Charge transfer with five strictly correlated electrons on 11 sites of a honeycomb lattice

A finite lattice model has five electrons, at most one per site. Along two unit vectors at 60°, the sites are A (3,0), B (1,1), C (2,1), D (4,1), E (0,2), F (2,2), G (3,2), H (0,3), J (1,3), K (3,3), L (1,4):

      A
   B C   D
  E   F G
   H J   K
      L

The Coulomb pair energy 36/r is rounded to w = 36, 21, 18, 14, 12, 10, 10 at squared distances r² = 1, 3, 4, 7, 9, 12, 13. For 0 ≤ x ≤ 0.8 the mean occupations are ρ = A x, B 0.3, C 0.5, D 0.5, E 0.5, F 0.8 − x, G 0.4, H 0.5, J 0.1 + x, K 0.5, L 0.9 − x. A plan is a mixture of configurations (lists of occupied sites) with these means, and V(x) is the least mean repulsion of any plan.

The pair energies are
   B  C  D  E  F  G  H  J  K  L
A 21 36 21 14 21 18 12 14 12 10
B    36 12 36 21 14 21 18 10 12
C       18 21 36 21 18 21 14 14
D          10 21 36 10 14 21 12
E             18 12 36 21 10 14
F                36 21 36 21 21
G                   14 21 36 18
H                      36 12 21
J                         18 36
K                            21

Lower bounds. For a potential u on the sites, let c be the least of repulsion minus summed u over the 462 configurations. Averaging over a plan gives V(x) ≥ c + Σ u_i ρ_i(x), a line of slope u_A + u_J − u_F − u_L. Each u below is optimal at the stated x, and a configuration that attains c is in brackets.
1. At x = 0, u = (0, 9, 29, 8, 14, 45, 35, 22, 31, 14, 16) has c = 182 − 110 = 72 (AEFGL) and Σuρ = 113.7 − 30x, so V ≥ 185.7 − 30x.
2. At x = 0.8, u = (20, 12, 33, 7, 7, 31, 17, 19, 35, 0, 7) has c = 179 − 93 = 86 (ABDHJ) and Σuρ = 78 + 17x, so V ≥ 164 + 17x.
3. Lines 1 and 2 cross at x ≈ 0.46, where u = (6, 11, 31, 0, 6, 42, 25, 16, 34, 0, 6) has c = 172 − 75 = 97 (ABFHK) and Σuρ = 82.2 − 8x, so V ≥ 179.2 − 8x.
4. Lines 1 and 3 cross at x ≈ 0.30, where u = (0, 7, 27, 0, 8, 38, 27, 18, 26, 7, 9) has c = 161 − 61 = 100 (ABGHL) and Σuρ = 84 − 21x, so V ≥ 184 − 21x.
5. Lines 2 and 3 cross at x ≈ 0.61, where u = (14, 6, 27, 1, 0, 31, 17, 12, 31, 0, 3) has c = 161 − 52 = 109 (ABDJK) and Σuρ = 59.2 + 11x, so V ≥ 168.2 + 11x.
6. Lines 1 and 4 cross at x ≈ 0.19, where u = (0, 8, 28, 7, 14, 45, 34, 23, 32, 14, 16) has c = 182 − 109 = 73 (AEFGL) and Σuρ = 112.6 − 29x, so V ≥ 185.6 − 29x.
7. Lines 3 and 4 cross at x ≈ 0.37, where u = (4, 11, 31, 0, 11, 42, 27, 21, 32, 7, 11) has c = 172 − 85 = 87 (ABFHK) and Σuρ = 95.8 − 17x, so V ≥ 182.8 − 17x.
8. Lines 3 and 5 cross at x ≈ 0.58, where u = (7, 8, 29, 0, 7, 39, 22, 21, 35, 1, 7) has c = 172 − 76 = 96 (ABFHK) and Σuρ = 81.2 − 4x, so V ≥ 177.2 − 4x.

Upper bounds. At both ends, and wherever the highest line changes, a plan attains it:
x = 0: 0.3 BFGHL + 0.2 DEFKL + 0.1 CDEJK + 0.1 CDFHL + 0.1 CDHKL + 0.1 CEFGL + 0.1 CEFKL costs 0.3·199 + 0.2·169 + 0.1·168 + 0.1·192 + 0.1·161 + 0.1·211 + 0.1·190 = 185.7.
Lines 1 and 6, x = 0.1: 0.3 BFGHL + 0.2 CDEJK + 0.1 AEFGL + 0.1 CDFHL + 0.1 CDHKL + 0.1 CEFKL + 0.1 DEFKL costs 0.3·199 + 0.2·168 + 0.1·182 + 0.1·192 + 0.1·161 + 0.1·190 + 0.1·169 = 182.7.
Lines 6 and 4, x = 1.6/8 = 0.2: 0.3 CDEJK + 0.2 AEFGL + 0.2 BFGHL + 0.1 BDFHL + 0.1 CDHKL + 0.1 CFHKL costs 0.3·168 + 0.2·182 + 0.2·199 + 0.1·172 + 0.1·161 + 0.1·199 = 179.8.
Lines 4 and 7, x = 1.2/4 = 0.3: 0.4 CDEJK + 0.1 ABGHL + 0.1 AEFGL + 0.1 AFGHL + 0.1 BDFHL + 0.1 BFGHL + 0.1 CFHKL costs 0.4·168 + 0.1·161 + 0.1·182 + 0.1·192 + 0.1·172 + 0.1·199 + 0.1·199 = 177.7.
Lines 7 and 3, x = 3.6/9 = 0.4: 0.4 CDEJK + 0.2 AFGHL + 0.1 ABFHK + 0.1 ABGHL + 0.1 BDFHL + 0.1 CEGJL costs 0.4·168 + 0.2·192 + 0.1·172 + 0.1·161 + 0.1·172 + 0.1·199 = 176.
Lines 3 and 8, x = 2/4 = 0.5: 0.4 CDEJK + 0.2 ABGHL + 0.1 ABGHJ + 0.1 AEFJK + 0.1 AFGHL + 0.1 CDFHL costs 0.4·168 + 0.2·161 + 0.1·189 + 0.1·185 + 0.1·192 + 0.1·192 = 175.2.
Lines 8 and 5, x = 9/15 = 0.6: 0.4 CDEJK + 0.2 ABGHJ + 0.1 ABGHL + 0.1 ACGHL + 0.1 ADFHL + 0.1 AEFJK costs 0.4·168 + 0.2·189 + 0.1·161 + 0.1·182 + 0.1·170 + 0.1·185 = 174.8.
Lines 5 and 2, x = 4.2/6 = 0.7: 0.3 ABGHJ + 0.3 CDEJK + 0.1 ACEJK + 0.1 ACGHL + 0.1 ADEJK + 0.1 ADFHL costs 0.3·189 + 0.3·168 + 0.1·181 + 0.1·182 + 0.1·155 + 0.1·170 = 175.9.
x = 0.8: 0.3 ABGHJ + 0.2 ADEJK + 0.2 CDEJK + 0.1 ACDHJ + 0.1 ACEJK + 0.1 ACGHL costs 0.3·189 + 0.2·155 + 0.2·168 + 0.1·200 + 0.1·181 + 0.1·182 = 177.6.
Mixing neighbouring plans attains it in between, so V is exact throughout. Its greatest sag below its end-to-end chord is 5.65, and relative to that the largest gap was 65% with 2 lines, 17% with 3, 9.8% with 4 and 5.6% with 5 to 7.

At a kink two potentials are optimal, so their difference stops a combination of counts n from fluctuating:
x | slope | in every optimal plan
0.1 | −30 → −29 | n(HJ) − n(BCDG) = −1
0.2 | −29 → −21 | 7n(A) + 6n(BC) + 2n(H) + n(EJ) = 8, and also n(ABC) = 1
0.3 | −21 → −17 | 2n(J) − n(EH) − 2n(L) − 4n(DGK) = −7, and also n(DGKL) = 2
0.4 | −17 → −8 | 2n(AJ) − 2n(G) − 5n(EHL) − 7n(K) = −10, and also n(KL) = 1
0.5 | −8 → −4 | 4n(H) − n(D) − 3n(C) − 4n(BFG) = −4, and also n(AC) = 1
0.6 | −4 → 11 | 11n(A) + 5n(D) + 3n(K) + 2n(BC) − n(G) − 3n(E) − 4n(F) − 5n(H) = 7, and also n(ADGK) = 2
0.7 | 11 → 17 | n(EH) − 2n(JL) − 6n(FGK) = −7, and also n(FGK) = 1
For any bias b between −4 and 11, V(x) − bx is least at x = 0.6.